A ground-state bootstrap for a spin-½ chain with XXZ, XZ and Z terms

Each site n ∈ ℤ has a spin ½, with Pauli matrices Xₙ, Yₙ, Zₙ, and

H = Σₙ [XₙXₙ₊₁Zₙ₊₂ + XₙZₙ₊₁ − Zₙ].

Without a trial state, bound ⟨XₙXₙ₊₁Zₙ₊₂⟩ and the energy per site, e, in every translation-invariant ground state.

Bounds are rounded outwards (lower ones down, upper ones up). Widths and percentages come from the printed bounds.

A ground state is stationary and no local operator A can lower its energy, so ⟨[H, A]⟩ = 0 and ⟨A†[H, A]⟩ ≥ 0. Here

[H, Xₙ] = 2i(−Yₙ + Xₙ₋₁Yₙ + Xₙ₋₂Xₙ₋₁Yₙ),
[H, Yₙ] = 2i(Xₙ − Xₙ₋₁Xₙ + ZₙZₙ₊₁ − Xₙ₋₂Xₙ₋₁Xₙ + Xₙ₋₁ZₙZₙ₊₁ + ZₙXₙ₊₁Zₙ₊₂),
[H, Zₙ] = 2i(−YₙZₙ₊₁ − Xₙ₋₁YₙZₙ₊₁ − YₙXₙ₊₁Zₙ₊₂).

A semidefinite program over locally translation-invariant density matrices on four spins gives only ⟨XₙXₙ₊₁Zₙ₊₂⟩ ≥ −0.708. Each line adds one equation, or the real part of one inequality, rescaled and with its strings translated to the origin. It was picked for its gain and brevity, from up to 12 violated ones tried at that step. Its value at the previous optimum and the program's new bound follow.
- A = Y₁Y₂ + 2Z₁X₂ + 2iZ₁Y₂: ⟨2X₁ + 5Z₁ − 5X₁Z₂ − 3X₁X₂Z₃ + 2X₁X₂X₃Z₄⟩ ≥ 4 (was 2.12), and now ⟨XₙXₙ₊₁Zₙ₊₂⟩ ≥ −0.660.
- A = Z₁Y₂X₃: ⟨Y₁Z₂Y₃ + Z₁X₂X₃ − Z₁Y₂Y₃ + Z₁Z₂Z₄⟩ = 0 (was −0.99), and now ⟨XₙXₙ₊₁Zₙ₊₂⟩ ≥ −0.652.
- A = Y₁Z₂: ⟨Z₁ + 2X₁Z₂ − X₁X₂Z₃ − Y₁Y₂Z₃ − X₁X₂X₃Z₄ − Y₁Y₂X₃Z₄⟩ = 0 (was 0.56), and now ⟨XₙXₙ₊₁Zₙ₊₂⟩ ≥ −0.641.
- A = Z₁X₂ + iZ₁Y₂: ⟨2Z₁ − X₁Z₂ − 2X₁X₂Z₃⟩ ≥ 2 (was 1.87), and now ⟨XₙXₙ₊₁Zₙ₊₂⟩ ≥ −0.613.

Starting afresh from ⟨XₙXₙ₊₁Zₙ₊₂⟩ ≤ 0.708:
- A = Z₁ + 2X₁Z₂ + 2iY₁Z₂: ⟨4X₁ + 10Z₁ + 8X₁X₂ − 21X₁Z₂ − 24X₁X₂Z₃ + 2Y₁Y₂Z₃ + 8Z₁X₂Z₃ + 2X₁X₂X₃Z₄ + 2Y₁Y₂X₃Z₄ + 8Z₁X₂X₃Z₄⟩ ≥ 12 (was −16.97), and now ⟨XₙXₙ₊₁Zₙ₊₂⟩ ≤ 0.299.
- A = Y₂ − 2iZ₁X₂ + Z₁Y₂: ⟨2Z₁ − 3X₁Z₂ + 2Z₁Z₂ − 8X₁X₂Z₃ − 4Y₁Y₂Z₃ − 2Z₁X₂Z₃ − 2Z₁X₂X₃Z₄⟩ ≥ 4 (was −0.17), and now ⟨XₙXₙ₊₁Zₙ₊₂⟩ ≤ 0.120.
- A = Y₁X₂: ⟨X₁X₂ − Y₁Y₂ + Z₁Z₃ − X₁X₂X₃ − X₁X₂X₃X₄⟩ = 0 (was 1.02), and now ⟨XₙXₙ₊₁Zₙ₊₂⟩ ≤ 0.038.
- A = Z₁X₂ + iZ₁Y₂: ⟨2Z₁ − X₁Z₂ − 2X₁X₂Z₃⟩ ≥ 2 (was 1.59), and now ⟨XₙXₙ₊₁Zₙ₊₂⟩ ≤ 0.020.

Starting afresh from e ≤ 1.388:
- A = X₁X₂ + 2iY₁X₂ − Y₁Y₂: ⟨2X₁ + 8Z₁ + 2X₁X₂ − 4X₁Z₂ − 4Z₁Z₂ − X₁Z₃ − 6X₁X₂Z₃ + 2X₁Z₂Z₃ − X₁X₂Z₄ + 2X₁X₂Z₃Z₄⟩ ≥ 4 (was −14.58), and now e ≤ 0.048.
- A = Z₁X₂ + iZ₁Y₂: ⟨2Z₁ − X₁Z₂ − 2X₁X₂Z₃⟩ ≥ 2 (was 0.05), and now e ≤ −0.872.
- A = Y₁Z₂: ⟨Z₁ + 2X₁Z₂ − X₁X₂Z₃ − Y₁Y₂Z₃ − X₁X₂X₃Z₄ − Y₁Y₂X₃Z₄⟩ = 0 (was 1.32), and now e ≤ −1.021.

The state may be averaged over complex conjugation and over the Pauli strings that commute with H, which settles many equations. With the remaining ones that fit the window (for single strings A within it), and the inequalities of all A on k adjacent spins, the bounds are as follows. Widths are those of e, relative to the estimate |e| ≈ 1.37932 from the trial state below.

spins | k | equations | ⟨XₙXₙ₊₁Zₙ₊₂⟩ | e | width / |e| | time
3 | 1 | 1 | −1 to 0.135 | −1.549 to 0.001 | 112% | 0.04 s
4 | 2 | 8 | −0.483 to −0.159 | −1.388 to −1.145 | 18% | 0.08 s
5 | 3 | 36 | −0.239 to −0.219 | −1.3822 to −1.366 | 1.2% | 2 s
6 | 3 | 153 | −0.2313 to −0.2219 | −1.3802 to −1.3713 | 0.65% | 36 s

A matrix-product state of bond dimension 32 has ⟨XₙXₙ₊₁Zₙ₊₂⟩ = −0.2233 and proves e ≤ −1.37932. On five spins:

conditions | ⟨XₙXₙ₊₁Zₙ₊₂⟩
equations only | −0.500 to 0.500
equations, k = 1 | −0.500 to 0.093
equations, k = 2 | −0.333 to −0.194
equations, k = 3 | −0.239 to −0.219
e ≤ −1.37932 only | −0.266 to −0.187
equations, k = 3, e ≤ −1.37932 | −0.2313 to −0.2222

The interval from commutators, of width 0.020, is 4.0 times narrower than the one from the trial energy, of width 0.079. On five spins positivity alone gives e ≥ −1.3822, and commutators add nothing to these digits. Without a trial state, the best bounds are −0.2313 ≤ ⟨XₙXₙ₊₁Zₙ₊₂⟩ ≤ −0.2219 and −1.3802 ≤ e ≤ −1.3713. They come from the first table's row for six spins. The programs' certificates are not printed.